The spinless Salpeter equation for a particle of mass 1 in the Yukawa potential

In the continuum in three dimensions (ħ = c = 1), H = √(p² + 1) + V(r), with V = −0.35e^(−0.005r)/r. Bound the lowest level E for ℓ = 0, 1 and 3. Gaps are relative to the binding energy below 1.

Bounds are rounded outwards (lower ones down, upper ones up); those from the best φ have an extra margin of 10⁻⁸. Gaps and other percentages come from the printed numbers.

Two local substitutes for the root give lower bounds. One is Herbst's inequality, which in the sector ℓ is |p| ≥ C/r with C = 2Γ(ℓ/2 + 1)²/Γ(ℓ/2 + ½)². It's applied after √(p² + 1) ≥ s|p| + √(1 − s²) for any s in [0, 1]. The other uses that the square root is operator monotone: for any φ(r), 1 + p² ≥ M = 1 + φ′ + (2ℓ + 2)φ/r − φ², so H ≥ V + √M if M ≥ 0. From above, the root lies below each tangent (1 + p² + μ²)/(2μ), which gives a Schrödinger operator, and Ritz's method can take it exactly in momentum space. All bounds are proved in interval arithmetic. Brackets show the gap to the best bound on the other side.

For ℓ = 0, where the binding energy is about 0.0685 (uncertified):
- With C = 2/π and s = 0.55, V + 0.55C/r ≥ 0, with its minimum at r → ∞, and the mass adds about 0.83516, so E ≥ 0.8351 (141%).
- φ = 0.147/r + 0.376 gives M = 0.125391/r² + 0.641456/r + 0.858624 and E ≥ 0.9266 (7.6%), tightest at r ≈ 0.96 and ∞.
- φ = 0.14293/r + 0.379 − 0.005r/(10 + r) gives M = 0.1225010151/r² + 0.64965906/r + 0.856359 − 0.0135707/(10 + r) + 0.00379r/(10 + r) + 0.005r/(10 + r)² − 0.000025r²/(10 + r)² and E ≥ 0.9273 (6.6%), tightest at r ≈ 2.2.
- φ = 0.14293/r + 0.37815 − 0.0044r/(10 + r) + 0.03205r/(100 + r²) gives E ≥ 0.9275 (6.3%), tightest at r ≈ 1.3 and 5.4.
- The best φ solves a Klein–Gordon problem: a validated node count shows 1 + p² ≥ max(0.9275 − V, 0)², so E ≥ 0.9275 (6.3%).
- The nonrelativistic tangent μ = 1 adds 1 to the level of p²/2 + V, at most −0.05951, so E ≤ 0.9405 (19%).
- The tangent μ = 1.068 adds about 1.00216 to the level of p²/2.136 + V, at most −0.06368, so E ≤ 0.9385 (16%).
- The radial function e^(−0.43r) has ⟨V⟩ = −556549/3741125 ≈ −0.14877 and ⟨p²⟩ = 0.1849, so Jensen's inequality would put its kinetic term below 1.08854. Its momentum density, ∝ p²/(p² + 0.1849)⁴, gives about 1.08256, so E ≤ 0.9338 (9.2%).
- Polynomials of 4, 6 and 8 terms times e^(−0.8r) give E ≤ 0.93276, 0.93197 and 0.93183 (1.1 s).
So 0.9275 ≤ E ≤ 0.93183, a gap of 6.3%. The last Ritz step gained 3.2% of that.

For ℓ = 1, where the binding energy is about 0.0139 (uncertified):
- With C = π/2 and s = 0.23, V + 0.23C/r ≥ 0, with its minimum at r → ∞, and the mass adds about 0.97319, so E ≥ 0.9731 (94%).
- φ = 1.5/r gives M = 2.25/r² + 1 and E ≥ 0.9741 (86%), tightest at r ≈ 6.3.
- φ = 0.37/r + 0.1624r/√(25 + r²) gives M = 0.9731/r² + 1 + 0.691824/√(25 + r²) − 0.02637376r²/(25 + r²) − 0.1624r²/(25 + r²)^(3/2) and E ≥ 0.98585 (1.8%), tightest at r ≈ 3.5 and 13.
- φ = 0.299/r + 0.1666r/√(25 + r²) + 0.023r e^(−0.5r) gives M = 0.807599/r² + 1 + 0.7333732/√(25 + r²) + 0.101246e^(−0.5r) − 0.0115r e^(−0.5r) − 0.02775556r²/(25 + r²) − 0.0076636r²e^(−0.5r)/√(25 + r²) − 0.1666r²/(25 + r²)^(3/2) − 0.000529r²e^(−r) and E ≥ 0.986014 (0.63%), tightest at r ≈ 10.
- The best φ gives E ≥ 0.9860965 (0.040%).
- The nonrelativistic tangent μ = 1 adds 1 to the level of p²/2 + V, at most −0.01362332, so E ≤ 0.9863767 (2.0%).
- The tangent μ = 1.016 adds about 1.00012598 to the level of p²/2.032 + V, at most −0.01386739, so E ≤ 0.9862586 (1.2%).
- The radial function r e^(−0.18r) has ⟨V⟩ ≈ −0.02980912 and ⟨p²⟩ = 0.0324, so Jensen's inequality would put its kinetic term below 1.01607087. Its momentum density, ∝ p⁴/(p² + 0.0324)⁶, gives about 1.01592054, so E ≤ 0.9861115 (0.11%).
- Polynomials of 4, 6 and 8 terms times r e^(−0.25r) give E ≤ 0.98610561, 0.98610237 and 0.98610206 (1.3 s).
So 0.9860965 ≤ E ≤ 0.98610206, a gap of 0.040%. The last Ritz step gained 5.6% of that.

For ℓ = 3, where the binding energy is about 0.00230 (uncertified):
- With C = 9π/8 and s = 0.1, V + 0.1C/r ≥ 0, with its minimum at r → ∞, and the mass adds about 0.994987, so E ≥ 0.99498 (118%).
- φ = 3.5/r gives M = 12.25/r² + 1 and E ≥ 0.99659 (48%), tightest at r ≈ 35.
- φ = 1.6/r + 0.00184r e^(−0.01r) gives M = 8.64/r² + 1 + 0.010672e^(−0.01r) − 0.0000184r e^(−0.01r) − 0.0000033856r²e^(−0.02r) and E ≥ 0.997616 (3.8%), tightest at r ≈ 34 and 86.
- φ = 0.76/r + 0.000257r e^(−0.01r) + 0.06779r/√(400 + r²) gives M = 4.7424/r² + 1 + 0.00192236e^(−0.01r) − 0.00000257r e^(−0.01r) − 0.000000066049r²e^(−0.02r) + 0.5070692/√(400 + r²) − 0.00003484406r²e^(−0.01r)/√(400 + r²) − 0.0045954841r²/(400 + r²) − 0.06779r²/(400 + r²)^(3/2) and E ≥ 0.9976978 (0.25%), tightest at r ≈ 32 and 73.
- The best φ gives E ≥ 0.9977035344 (0.00081%).
- The nonrelativistic tangent μ = 1 adds 1 to the level of p²/2 + V, at most −0.0022858930, so E ≤ 0.997714107 (0.46%).
- The tangent μ = 1.0037 adds about 1.0000068198 to the level of p²/2.0074 + V, at most −0.0022993420, so E ≤ 0.997707478 (0.17%).
- The radial function r³ e^(−0.086r) has ⟨V⟩ ≈ −0.0059833988 and ⟨p²⟩ = 0.007396, so Jensen's inequality would put its kinetic term below 1.0036911876. Its momentum density, ∝ p⁸/(p² + 0.007396)¹⁰, gives about 1.0036873563, so E ≤ 0.997703958 (0.018%).
- Polynomials of 4, 6 and 8 terms times r³ e^(−0.12r) give E ≤ 0.997705160, 0.997703572 and 0.997703553 (1.6 s).
So 0.9977035344 ≤ E ≤ 0.997703553, a gap of 0.00081%.

The step from ℓ = 0 to ℓ = 1 is therefore between 0.0542 and 0.0587.